Random springs in a harmonic tetragonal lattice: the zero-point energy

Atoms of mass 1 on the infinite tetragonal lattice (square layers directly above one another) have one displacement x each. A site has 4 in-plane bonds and 2 interlayer bonds. A bond costs ½K(x_i − x_j)², with K = 10 (in-plane) and 1 (interlayer), and each site has a tether 10x². Independently, with probability 1/2, each in-plane bond has its stiffness multiplied by 4.
Bound the quantum ground-state energy per atom, e, with ħ = 1.

Bounds and ranges, including those in percent, are rounded outwards (lower ends down, upper ends up). Gaps and other percentages come from the printed bounds.

Let ξ = 1 or 4 be the factor on an in-plane bond's stiffness, so that ξ_k = ⟨ξᵏ⟩ = 5/2, 17/2, 65/2, 257/2. With D the force-constant matrix in mass-weighted coordinates, e = ½ tr √D per atom. This is 3.88099 to 3.88100 if every ξ = 1, and 6.54942 to 6.54944 if every ξ = 4. It is jointly concave in the ξ's and, as a trace norm, jointly convex in their square roots. By Jensen's inequality, the uniform crystal with ξ = 5/2 gives e ≤ 5.388, and that with ξ = 9/4 = ⟨√ξ⟩² gives e ≥ 5.168. Raising one ξ lowers D^(−1/2), and with it the slope of e in any other, so e is also concave in the probability. Two pure domains thus give e ≥ 1/2 × 3.88099 + 1/2 × 6.54942 ≥ 5.215.

At most μ₀ = 1 mode per atom can have ω > 0. The moments μ_k = tr Dᵏ per atom are sums over closed walks on the springs. Staying on one has the weight K(1/m_i + 1/m_j), and stepping to another at the same atom ±K/m (a tether is a spring with one end fixed). Using one in-plane bond j times brings a factor ξ_j:
μ₁ = 22 + 40ξ₁ = 122
μ₂ = 486 + 1760ξ₁ + 800ξ₂ + 1200ξ₁² = 19186
μ₃ = 10780 + 58320ξ₁ + 52800ξ₂ + 79200ξ₁² + 16000ξ₃ + 72000ξ₁ξ₂ + 24000ξ₁³ = 3525380
μ₄ = 240070 + 1724800ξ₁ + 2329600ξ₂ + 3502400ξ₁² + 1408000ξ₃ + 6336000ξ₁ξ₂ + 2112000ξ₁³ + 320000ξ₄ + 1920000ξ₁ξ₃ + 1080000ξ₂² + 3120000ξ₁²ξ₂ + 320000ξ₁⁴ = 713043670

Now 2e sums ω over the modes, and μ_k sums ω²ᵏ. By Hölder's inequality, e ≤ ½√(μ₀μ₁) ≤ 5.5227 and e ≥ ½√(μ₁³/μ₂) ≥ 4.8642. Polynomials that are nonnegative for ω ≥ 0 and have no odd power beyond ω, summed over the modes, do better:
(ω − 8)²(ω − 14)²(ω² + 44ω + 596) = ω⁶ − 632ω⁴ + 217680ω² − 2385152ω + 7476224 ≥ 0, so 4770304e ≤ 7476224μ₀ + 217680μ₁ − 632μ₂ + μ₃, or e ≤ 5.3316.
ω(ω − 10)²(ω − 15)²(31ω³ + 1550ω² + 27775ω + 187500) = 31ω⁸ − 21050ω⁶ + 5389375ω⁴ − 781312500ω² + 4218750000ω ≥ 0, so 8437500000e ≥ 781312500μ₁ − 5389375μ₂ + 21050μ₃ − 31μ₄, or e ≥ 5.2177.

Such polynomials with n double roots need the moments up to μ_2n, and the best roots are Gauss nodes. The moments are exact, from an expansion in the fluctuations of ξ with the listed number of terms.
n | μ_2n/μ_(2n−1) | terms | e ≥ | e ≤ | gap/upper bound | seconds from n − 1 to n
2 | 202 | 155 | 5.220 | 5.331 | 2.1% | 0.003
3 | 225 | 1425 | 5.2877 | 5.3139 | 0.49% | 0.009
4 | 239 | 12564 | 5.3036 | 5.3112 | 0.14% | 0.06
5 | 248 | 108530 | 5.30835 | 5.31057 | 0.042% | 0.6
6 | 254 | 926140 | 5.30976 | 5.31045 | 0.013% | 7
In all, 5.30976 ≤ e ≤ 5.31045.

The random mixture lies 1.81% to 1.83% above two pure domains. At other probabilities, with n = 5:
probability | μ₁ | μ₂ | e ≥ | e ≤ | excess over domains
0.1 | 74 | 6802 | 4.18182 | 4.18284 | 0.81% to 0.85%
0.25 | 92 | 11041 | 4.61903 | 4.62063 | 1.55% to 1.60%
0.75 | 152 | 28681 | 5.95003 | 5.95244 | 1.15% to 1.20%
0.9 | 170 | 35026 | 6.31343 | 6.31584 | 0.49% to 0.53%